H₂⁺ in a hard spheroid

Let r₁ and r₂ be the distances from z = −1.5 and z = 1.5 on the axis. An electron is kept to r₁ + r₂ < 6, with ψ = 0 on the boundary and H = −½∇² − 1/r₁ − 1/r₂, in atomic units. Enclose E, the lowest level with L_z = 0, in the 3D continuum.

Bounds are rounded outwards (lower ones down, upper ones up), as are the least and greatest ratios before they are added. Gaps come from the printed numbers.

Removing the wall and merging the charges gives E ≥ −2.

With ξ, η = (r₁ ± r₂)/3 and ψ = f(ξ)g(η), 2r₁r₂(H − ε)ψ/ψ = α(ξ) + β(η), where
  αf = (1 − ξ²)f″ − 2ξf′ − (4.5εξ² + 6ξ)f,
  βg = (η² − 1)g″ + 2ηg′ + 4.5εη²g.
For positive f and g that vanish at the wall, min α + min β ≥ 0 proves E ≥ ε, and max α + max β ≤ 0 proves E ≤ ε, since (H − ε)ψ/ψ then has one sign (Barta). Put ξ = 1 + t in f and η = 1 − 2t in g, with derivatives in t from now on. When a quotient's numerator and denominator are expanded in t^j(1 − t)^(n − j), it is a weighted mean of the ratios of their coefficients.

At ε = −0.9:
  αf = −(2t + t²)f″ − (2 + 2t)f′ − (1.95 − 2.1t − 4.05t²)f, and a finite α needs f″(1) = −(4/3)f′(1),
  f = (1 − t)(15 − 16t + 9t² − 2t³) = 15 − 31t + 25t² − 11t³ + 2t⁴,
  α = (32.75 − 13.3t − 18.4t² − 2t³ + 32.25t⁴ − 8.1t⁵)/(15 − 16t + 9t² − 2t³),
  with ratios 32.75/15 ≈ 2.183, 150.45/59 ≈ 2.550, 255.9/95 ≈ 2.694, 190.5/79 ≈ 2.411, 83.6/34 ≈ 2.459, 23.2/6 ≈ 3.867.
  βg = −(t − t²)g″ − (1 − 2t)g′ − (4.05 − 16.2t + 16.2t²)g,
  g = 1 − 2t + 3t² − 2t³ + t⁴,
  β = (−2.05 + 8.3t − 24.75t² + 49.1t³ − 65.05t⁴ + 48.6t⁵ − 16.2t⁶)/(1 − 2t + 3t² − 2t³ + t⁴),
  with ratios −2.05/1 ≈ −2.050, −4/4 ≈ −1.000, −14/8 ≈ −1.750, −7.9/10 ≈ −0.790, −14/8 ≈ −1.750, −4/4 ≈ −1.000, −2.05/1 ≈ −2.050.
Since 2.18 − 2.05 > 0, E ≥ −0.9.

At ε = −0.5:
  αf = −(2t + t²)f″ − (2 + 2t)f′ − (3.75 + 1.5t − 2.25t²)f,
  f = (1 − t)(7 − 6t + 2t²) = 7 − 13t + 8t² − 2t³,
  α = (−0.25 − 6.75t² − 16.5t³ + 4.5t⁴)/(7 − 6t + 2t²),
  with ratios −0.25/7 ≈ −0.036, −1/22 ≈ −0.045, −8.25/26 ≈ −0.317, −31/14 ≈ −2.214, −19/3 ≈ −6.333.
  βg = −(t − t²)g″ − (1 − 2t)g′ − (2.25 − 9t + 9t²)g,
  g = 1 + t³,
  β = (−2.25 + 9t − 18t² + 9.75t³ + 9t⁴ − 9t⁵)/(1 + t³),
  with ratios −2.25/1 ≈ −2.250, −2.25/5 ≈ −0.450, −4.5/10 ≈ −0.450, −12.75/11 ≈ −1.159, −0.75/7 ≈ −0.107, −1.5/2 ≈ −0.750.
Since −0.03 − 0.10 < 0, E ≤ −0.5.

Polynomials fitted to flatten α and β do better, and are checked exactly. Numerical solutions guide the fits and each ε. The ranges are taken at ε ≈ E, and gaps are relative to the free level's binding 1/2 for charge 1. Degree 2 gave no enclosure.
degree | range of α | range of β | lower | upper | relative gap | seconds
3 | 1.3 | 0.48 | −1.21 | −0.52 | 1.4 | 0.2
4 | 0.16 | 0.019 | −0.756 | −0.711 | 0.090 | 0.2
6 | 0.0011 | 3.8e-4 | −0.72899 | −0.72864 | 7.0e-4 | 0.1
8 | 3.8e-5 | 4.3e-6 | −0.7288430 | −0.7288332 | 2.0e-5 | 0.2
11 | 4.2e-8 | 3.2e-8 | −0.728838397 | −0.728838379 | 3.6e-8 | 0.2
α and β approach the separation constants 1.267 and −1.267 (uncertified).

Varying the wall's ξ:
wall's ξ | lower | upper
1.7 | −0.45255 | −0.45254
2 | −0.72884 | −0.72883
2.4 | −0.85458 | −0.85457
2.8 | −0.89344 | −0.89343